Pairing of 9 active electrons in Hückel levels of a truncated icosahedron: quasi-spin bounds

Above a frozen core, the model keeps four levels (g_u, g_g+h_g, h_u, t_1u) at ε = 0, 0.56, 0.94, 1.7 (in model units), with room for 4, 9, 5, 3 time-reversed pairs. Of the 9 electrons, one in t_1u stays unpaired (seniority 1), and its fixed energy 1.7 is left out. With p_j pairs in level j, and S₊ = Σ S_j₊ creating a pair in any state,
H = 1.12 p₂ + 1.88 p₃ + 3.4 p₄ − G S₊S₋, G = 0.08.
Bound the lowest energy E in this sector.

Bounds are rounded outwards (lower ones down, upper ones up), and the terms that go into them to the safe side. Gaps come from the printed numbers, unless stated otherwise.

Blocking leaves Ω = 4, 9, 5, 2 places for 4 pairs. The levels are quasi-spins 2, 9/2, 5/2, 1, with S_j₊S_j₋ = p_j(Ω_j − p_j + 1). The Fermi sea p = (4, 0, 0, 0) gives E ≤ 0 − 0.08·(4·1) = −0.32. The total quasi-spin is ≤ 10, so its Casimir gives S₊S₋ ≤ 4·17 = 68 and E ≥ 0 − 0.08·68 = −5.44. The state φ that attains 68 fills each level to 1/5, and has energy (1/5)·26.28 − 5.44 ≤ −0.184.

Schur complement. The state φ draws 4 of 20 places without replacement, so its energy variance is (4·16/19)·[52.0816/20 − (26.28/20)²] ≤ 2.9558. Orthogonal to φ the quasi-spin is ≤ 9, so S₊S₋ ≤ 3·16 and H ≥ 0 − 0.08·48 = −3.84. The lower root of (−0.184 − E)(−3.84 − E) = 2.9558 gives E ≥ −4.522.

Two-level pieces. Write H as a sum of three pieces, each with one step of the spectrum and a share of G, so that E is at least the sum of their minima. With q pairs above level k, a piece is tridiagonal in q, for two quasi-spins that Perron–Frobenius makes maximal.
k | piece | quasi-spins | q | lowest ≥
1 | 1.12 q − 0.06 S₊S₋ | 2, 8 | 0 to 4 | −1.2652
2 | 0.76 q − 0.0192 S₊S₋ | 13/2, 7/2 | 0 to 4 | −0.8968
3 | 1.52 q − 0.0008 S₊S₋ | 9, 1 | 0 to 2 | −0.0481
Piece 1 has diagonal (−0.24, −0.2, 0.08, 0.6, 1.36) and off-diagonal −0.06·(8, √180, √252, √208). Shifted by 1.2652, its pivots are 1.03, 0.840, 0.574, 0.285, 0.00017 > 0.
Piece 2 has diagonal (−0.768, −0.008, 0.8288, 1.7424, 2.7328) and off-diagonal −0.0192·(√280, √396, √360, √208). Shifted by 0.8968, its pivots are 0.129, 0.0874, 0.0555, 0.248, 3.3 > 0.
Piece 3 has diagonal (−0.048, 1.48, 3.0112) and off-diagonal −0.0008·(√120, √96). Shifted by 0.0481, its pivots are 0.000100, 0.760, 3.1 > 0.
Summing all three, E ≥ −2.211.

Cauchy–Schwarz. With weights w = 0.312, 0.445, 0.198, 0.045 of sum 1, S₊S₋ ≤ Σ S_j₊S_j₋/w_j, so H ≥ Σ f_j(p_j) with convex f_j:
f₁ = −(0.08/0.312) p(5 − p), increments −1.026, −0.513, 0, 0.513
f₂ = 1.12 p − (0.08/0.445) p(10 − p), increments −0.498, −0.138, 0.221, 0.581, …, 2.378
f₃ = 1.88 p − (0.08/0.198) p(6 − p), increments −0.140, 0.668, 1.476, 2.284, 3.092
f₄ = 3.4 p − (0.08/0.045) p(3 − p), increments −0.156, 3.400
The 4 smallest increments end at −0.156 (next: −0.140) and give p = (2, 1, 0, 1), so E ≥ −1.5385 − 0.498 + 0 − 0.1556 ≥ −2.193.

Barta. No off-diagonal element of H is positive, so E is at least the least local energy Hψ/ψ of any ψ > 0. With the amplitude Π x_j^p_j on each placement of the 4 pairs, Hψ/ψ = Σ 2ε_j p_j − G[4 + (Σ p_j/x_j)(Σ (Ω_j − p_j) x_j)]. For x = 1, 0.402, 0.286, 0.18, the five lowest of the 31 fillings p and the highest are
(4, 0, 0, 0): 0 − 0.08·(4 + 4·5.408) ≥ −2.051
(0, 4, 0, 0): 4.48 − 0.08·(4 + 9.9503·7.8) ≥ −2.049
(0, 0, 4, 0): 7.52 − 0.08·(4 + 13.9861·8.264) ≥ −2.047
(0, 0, 2, 2): 10.56 − 0.08·(4 + 18.1042·8.476) ≥ −2.037
(0, 0, 3, 1): 9.04 − 0.08·(4 + 16.0451·8.37) ≥ −2.024
(2, 0, 0, 2): 6.8 − 0.08·(4 + 13.1112·7.048) ≥ −0.913
So E ≥ −2.051.

The projected BCS state (S₁₊ + 0.4 S₂₊ + 0.26 S₃₊ + 0.16 S₄₊)⁴|blocked⟩/4! has a squared norm of about 21.1, the t⁴ coefficient of (1 + t)⁴ (1 + 0.16 t)⁹ (1 + 0.0676 t)⁵ (1 + 0.0256 t)². It has ⟨p⟩ ≈ 2.26, 1.35, 0.336, 0.0524 and, from unrounded values, Σ 2ε_j⟨p_j⟩ ≤ 2.32035 and ⟨S₊S₋⟩ ≥ 50.76078, so E ≤ 2.32035 − 0.08·50.76078 ≤ −1.7405. Barta's least and greatest local energies Hψ/ψ for a converged ψ > 0 (31 components, 10 ms) give −1.7452 ≤ E ≤ −1.7451, with ⟨p⟩ ≈ 2.28, 1.32, 0.344, 0.0493. That upper bound is a gain of 1.4251 on the sea, of which this projected state misses 0.32%.

The column G = 0.08 gives the gap from each lower bound above to −1.7451, as a share of that gain. The other two use their own gains, and retuned, unrounded bounds.
method | G = 0.02 | G = 0.08 | G = 0.32 | time
Casimir | 5125% | 259% | 31% | <1 ms
Schur | 5726% | 195% | 5.1% | <1 ms
two-level pieces | 40% | 33% | 2.0% | 40 ms
Cauchy–Schwarz | 0.46% | 31% | 17% | 40 ms
Barta | 246% | 21% | 0.45% | 30 ms